Ternary alloy on the triangular lattice: how to share the energy among clusters

The infinite triangular lattice consists of the integer points (x, y), with metric R² = x² + xy + y². Each site holds an atom X, Y or Z. An X or Y has the energy −μ, and a pair of them has V, labelled by its symmetry class and species. Z has no energy.

class | R² | example | pairs per site
1 | 1 | (0,0) to (1,0) | 3
3 | 4 | (0,0) to (2,0) | 3

Bound the ground-state energy per site, E₀, for (V₁_XX, V₁_YY, V₁_XY, V₃_XX, V₃_YY, V₃_XY, μ_X, μ_Y) = (6, 2, 1, 2, 1, −1, 6, 8), (4, 4, 2, −1, 1, 1, 5, 6) and (6, 3, 3, 1, −1, 1, 20, 15).

With θ and P the fractions of sites and of ordered pairs that hold those species, the energy per site is E = 3V₁_XX P₁_XX + 3V₁_YY P₁_YY + 6V₁_XY P₁_XY + 3V₃_XX P₃_XX + 3V₃_YY P₃_YY + 6V₃_XY P₃_XY − μ_X θ_X − μ_Y θ_Y. If a cluster's energy ε averages to E over its symmetry images, then E₀ ≥ min ε. Equal shares divide each coefficient by the number of such terms in the cluster. Optimized shares, from a linear program, move weight between terms that are congruent under the lattice's symmetries. Consistent marginals also allow differences of congruent products that are not in H, which average to zero too. Every bound is checked exactly on all states. The clusters need not be nested, and a site's letter also stands for its value.

sites | cluster | terms in θ_X, θ_Y, P₁_XX, P₁_YY, P₁_XY, P₃_XX, P₃_YY, P₃_XY | states up to symmetry
3 | a (0,0), b (1,0), c (2,0) | 3, 3, 2, 2, 4, 1, 1, 2 | 18
6 | a (1,0), b (2,0), c (0,1), d (2,1), e (0,2), f (1,2) | 6, 6, 6, 6, 12, 3, 3, 6 | 92
7 | a (1,0), b (2,0), c (0,1), d (1,1), e (2,1), f (0,2), g (1,2) | 7, 7, 12, 12, 24, 3, 3, 6 | 276

The 3-site cluster can be checked by hand. The table below lists its states up to symmetry, with their sums of the terms in θ_X, θ_Y, P₁_XX, P₁_YY, P₁_XY, P₃_XX, P₃_YY, P₃_XY, and their energies.
For (6, 2, 1, 2, 1, −1, 6, 8), equal shares for (θ_X, θ_Y, P₁_XX, P₁_YY, P₁_XY, P₃_XX, P₃_YY, P₃_XY) are (−2, −8/3, 9, 3, 3/2, 6, 3, −3), which gives ε₁ ≥ −23/3. Adding (9/7)(aˣ + cˣ) − (18/7)bˣ + (26/21)(aʸ + cʸ) − (52/21)bʸ − (9/14)(aʸbˣ + bˣcʸ) + (9/14)(aˣbʸ + bʸcˣ) (aˣ is 1 if a holds X, and otherwise 0), which averages to 0, gives ε₁′ ≥ −36/7.
For (4, 4, 2, −1, 1, 1, 5, 6), equal shares are (−5/3, −2, 6, 6, 3, −3, 3, 3), which gives ε₂ ≥ −19/3. Adding (7/6)(aˣ + cˣ) − (7/3)bˣ, which averages to 0, gives ε₂′ ≥ −4.
For (6, 3, 3, 1, −1, 1, 20, 15), equal shares are (−20/3, −5, 9, 9/2, 9/2, 3, −3, 3), which gives ε₃ ≥ −13. Adding (5/12)(aˣ + cˣ) − (5/6)bˣ + (7/4)(aʸ + cʸ) − (7/2)bʸ − (3/4)(aʸbˣ + bˣcʸ) + (3/4)(aˣbʸ + bʸcˣ), which averages to 0, gives ε₃′ ≥ −19/2.

abc | sums of its terms | 6ε₁ | 7ε₁′ | 3ε₂ | 2ε₂′ | 6ε₃ | 4ε₃′
ZZZ | 0, 0, 0, 0, 0, 0, 0, 0 | 0 | 0 | 0 | 0 | 0 | 0
ZZX | 1, 0, 0, 0, 0, 0, 0, 0 | −12 | −5 | −5 | −1 | −40 | −25
ZZY | 0, 1, 0, 0, 0, 0, 0, 0 | −16 | −10 | −6 | −4 | −30 | −13
ZXZ | 1, 0, 0, 0, 0, 0, 0, 0 | −12 | −32 | −5 | −8 | −40 | −30
ZXX | 2, 0, 1, 0, 0, 0, 0, 0 | 30 | 26 | 8 | 3 | −26 | −19
ZXY | 1, 1, 0, 0, 1, 0, 0, 0 | −19 | −36 | −2 | −6 | −43 | −28
ZYZ | 0, 1, 0, 0, 0, 0, 0, 0 | −16 | −36 | −6 | −4 | −30 | −34
ZYX | 1, 1, 0, 0, 1, 0, 0, 0 | −19 | −26 | −2 | 1 | −43 | −38
ZYY | 0, 2, 0, 1, 0, 0, 0, 0 | −14 | −25 | 6 | 4 | −33 | −29
XZX | 2, 0, 0, 0, 0, 1, 0, 0 | 12 | 32 | −19 | −8 | −62 | −38
XZY | 1, 1, 0, 0, 0, 0, 0, 1 | −46 | −36 | −2 | 1 | −52 | −26
XXX | 3, 0, 2, 0, 0, 1, 0, 0 | 108 | 126 | 12 | 8 | 6 | 4
XXY | 2, 1, 1, 0, 1, 0, 0, 1 | 5 | 1 | 20 | 11 | −11 | −5
XYX | 2, 1, 0, 0, 2, 1, 0, 0 | 14 | 26 | −7 | 0 | −38 | −30
XYY | 1, 2, 0, 1, 1, 0, 0, 1 | −35 | −36 | 19 | 15 | −28 | −21
YZY | 0, 2, 0, 0, 0, 0, 1, 0 | −14 | 1 | −3 | −2 | −78 | −38
YXY | 1, 2, 0, 0, 2, 0, 1, 0 | −8 | −19 | 10 | 2 | −64 | −38
YYY | 0, 3, 0, 2, 0, 0, 1, 0 | 6 | 7 | 27 | 18 | −54 | −36

For (6, 2, 1, 2, 1, −1, 6, 8), take species Y where x − y ≡ 0 mod 3; species X for 1; otherwise species Z (3-site √3×√3 cell). Its moments (θ_X, θ_Y, P₁_XX, P₁_YY, P₁_XY, P₃_XX, P₃_YY, P₃_XY) are (1/3, 1/3, 0, 0, 1/6, 0, 0, 1/6), so E₀ ≤ −14/3. The table gives a lowest state of each cluster under equal shares, and its lower bounds. Gaps, in brackets, are relative to the ordering energy (a uniformly random configuration’s energy minus this one’s), −1 + 14/3 = 11/3. An entry “same” repeats the bound to its left.

sites | lowest state | equal | optimized | marginals
3 | XZY | −23/3 (82%) | −36/7 (13%) | same
6 | XYYXXY | −7 (64%) | same | same
7 | XYYZXXY | −15/2 (77%) | −43/9 (3.0%) | −14/3

So E₀ = −14/3. On 3 sites equal shares pick XZY, which, averaged over the cluster's symmetries, gives ⟨bˣ⟩ = 0 but ⟨aˣ⟩ = 1/2, although these are congruent. On 7 sites optimized shares still allow ZZZXYYY (1/18), ZZYXYYY (1/9), ZXXZYYY (2/9), ZXXYYYZ (4/9), ZYYXZZY (5/54) and XYYZXXY (2/27), which give ⟨aʸdʸeˣ⟩ = 0 but ⟨aʸbʸcˣ⟩ = 1/27.

For (4, 4, 2, −1, 1, 1, 5, 6), take species Y at (0,0), (1,1), (0,3); species X at (1,0), (3,0), (1,2); otherwise species Z, with periods (2,2), (−2,4) (12-site 2√3×2√3 cell). Its moments are (1/4, 1/4, 0, 0, 1/12, 1/4, 0, 0), so E₀ ≤ −5/2. Gaps, in brackets, are relative to the ordering energy, 1 + 5/2 = 7/2. Consistent marginals gain nothing over optimized shares on these clusters.

sites | lowest state | equal | optimized
3 | XZX | −19/3 (110%) | −4 (43%)
6 | ZYYZZY | −3 (14%) | same
7 | ZXYZZXY | −22/7 (18%) | −5/2

So E₀ = −5/2.

For (6, 3, 3, 1, −1, 1, 20, 15), take species X where x − y ≡ 0 mod 4; species Z for 2; otherwise species Y (4-site cell). Its moments are (1/4, 1/2, 0, 1/6, 1/6, 1/12, 1/2, 0), so E₀ ≤ −37/4. Gaps, in brackets, are relative to the ordering energy, −6 + 37/4 = 13/4. Consistent marginals gain nothing over optimized shares on these clusters.

sites | lowest state | equal | optimized
3 | YZY | −13 (115%) | −19/2 (7.7%)
6 | ZXXZZX | −10 (23%) | same
7 | YYYZYYY | −159/14 (65%) | −37/4

So E₀ = −37/4. On 3 sites equal shares pick YZY, which gives ⟨bʸ⟩ = 0 but ⟨aʸ⟩ = 1.

The linear programs for the two largest clusters took 0.05 s on 6 sites and 0.1 s on 7 sites.